Free energy of a spin-1 Heisenberg cluster of seven sites

Quantum spins a, b, c, d, e, f, g of size 1 have H = ΣJ S·S′ = a·b + a·d + a·e + b·c + c·d + c·e + d·g + e·f + f·g. With ħ and Boltzmann's constant 1, bound F = −T ln Z at T = 2.

Bounds are rounded outwards (lower ones down, upper ones up), and the gaps between them come from the printed numbers.

There are 3⁷ = 2187 states. With X = S(S + 1) = 2, the means mₙ of Hⁿ over them are m₁ = 0, m₂ = ΣJ²XX′/3 = (9×2²)/3 = 12 and, with no triangles, m₃ = −ΣJ³XX′/6 = −(9×2²)/6 = −6. Exact integer traces give the next ones as 424, −15650/27, 209920/9, −4556846/81.

Adding angular momenta, b·(a + c) ≥ −3, d·(a + c + g) ≥ −4, e·(a + c + f) ≥ −4 and f·g ≥ −2, so H ≥ −13. Parallel spins give the ceiling 9.

Z/2187 is the mean over the spectrum of φ(x) = exp(−(1/2)x), whose derivatives alternate in sign. A Gauss, Radau or Lobatto rule replaces the spectrum by a few weighted nodes with the same first K moments. It fixes none, one or both of those two ends as nodes, and the others are the roots of an orthogonal polynomial. By Hermite's remainder it overestimates Z if it has a node at −13, and otherwise underestimates it.
K = 2: Radau gives (12/181) φ(−13) + (169/181) φ(12/13) ≈ 44.098 + 0.589, so F ≥ −22.980.
   Radau gives (27/31) φ(−4/3) + (4/31) φ(9) ≈ 1.6964 + 0.0014, so F ≤ −16.439.
K = 3: Lobatto gives (1/33) φ(−13) + (125/141) φ(−2/5) + (43/517) φ(9) ≈ 20.16 + 1.08 + 0.0009, so F ≥ −21.493.
   Gauss, from the roots of 2x² + x − 24, gives 0.4640 φ((−1 − √193)/4) + 0.5360 φ((−1 + √193)/4) ≈ 2.985 + 0.107, so F ≤ −17.638.
K = 4: Radau, from the roots of 903x² − 1349x − 9174, gives 0.010325 φ(−13) + 0.58724 φ(−2.5268) + 0.40243 φ(4.021) ≈ 6.868 + 2.077 + 0.054, so F ≥ −19.775.
   Radau, from the roots of 147x² + 489x − 1210, gives 0.28987 φ(−4.9795) + 0.6734 φ(1.653) + (277/7549) φ(9) ≈ 3.495 + 0.295 + 0.0004, so F ≤ −18.045.
K = 5: Lobatto, from the roots of 116613x² + 167356x − 1048100, gives 0.005109 φ(−13) + 0.3999 φ(−3.800) + 0.5680 φ(2.365) + 0.02696 φ(9) ≈ 3.398 + 2.674 + 0.174 + 0.0003, so F ≥ −19.045.
   Gauss, from the roots of x³ + 1.067x² − 34.80x − 6.807, gives 0.14936 φ(−6.366) + 0.6544 φ(−0.1947) + 0.19627 φ(5.493) ≈ 3.602 + 0.721 + 0.013, so F ≤ −18.314.
K = 6: Radau, from the roots of x³ − 1.69651x² − 30.6709x + 21.2714, gives 0.00246487 φ(−13) + 0.2382 φ(−5.114) + 0.6246 φ(0.6783) + 0.1347 φ(6.132) ≈ 1.639 + 3.072 + 0.445 + 0.006, so F ≥ −18.664.
   Radau, from the roots of x³ + 5.347x² − 20.56x − 42.04, gives 0.08372 φ(−7.364) + 0.5354 φ(−1.585) + 0.3636 φ(3.602) + 0.01725 φ(9) ≈ 3.326 + 1.183 + 0.060 + 0.0002, so F ≤ −18.419.

Twenty traces took 3 s. Gaps are relative to −T ln 2187 − F, which is 3.10 at the last row's midpoint, and some odd K are skipped.
K | F ≥ | F ≤ | gap
6 | −18.664 | −18.419 | 7.9%
7 | −18.535 | −18.460 | 2.4%
8 | −18.497 | −18.475 | 0.71%
9 | −18.4845 | −18.4796 | 0.16%
10 | −18.4821 | −18.4808 | 0.042%
12 | −18.481196 | −18.481152 | 0.0014%
14 | −18.4811644 | −18.4811631 | 4.2×10⁻⁵%
For the lower bound at K = 6, the bond-by-bond floor −18 gives −19.081, and the floor −11.11 from a certified diagonalization gives −18.576.

The susceptibility has χT = tr M²e^(−H/T)/Z, with M = ΣSᶻ. The same rules bound that trace, on the spectrum weighted by M², and it is divided by the opposite bound on Z. The mean of M² over all states is ΣX/3 = 14/3, that of M²H is (2/9)ΣJXX′ = 8, and higher powers of H give 628/9, 7468/27, 218476/81, 3454204/243. With K = 12:
T | F ≥ | F ≤ | χT ≥ | χT ≤
8 | −62.287 | −62.286 | 3.768 | 3.769
4 | −32.313 | −32.312 | 3.048 | 3.049
2 | −18.482 | −18.481 | 2.025 | 2.026
1 | −13.21 | −13.18 | 1.03 | 1.09
1/2 | −12.15 | −11.50 | 0.12 | 3.35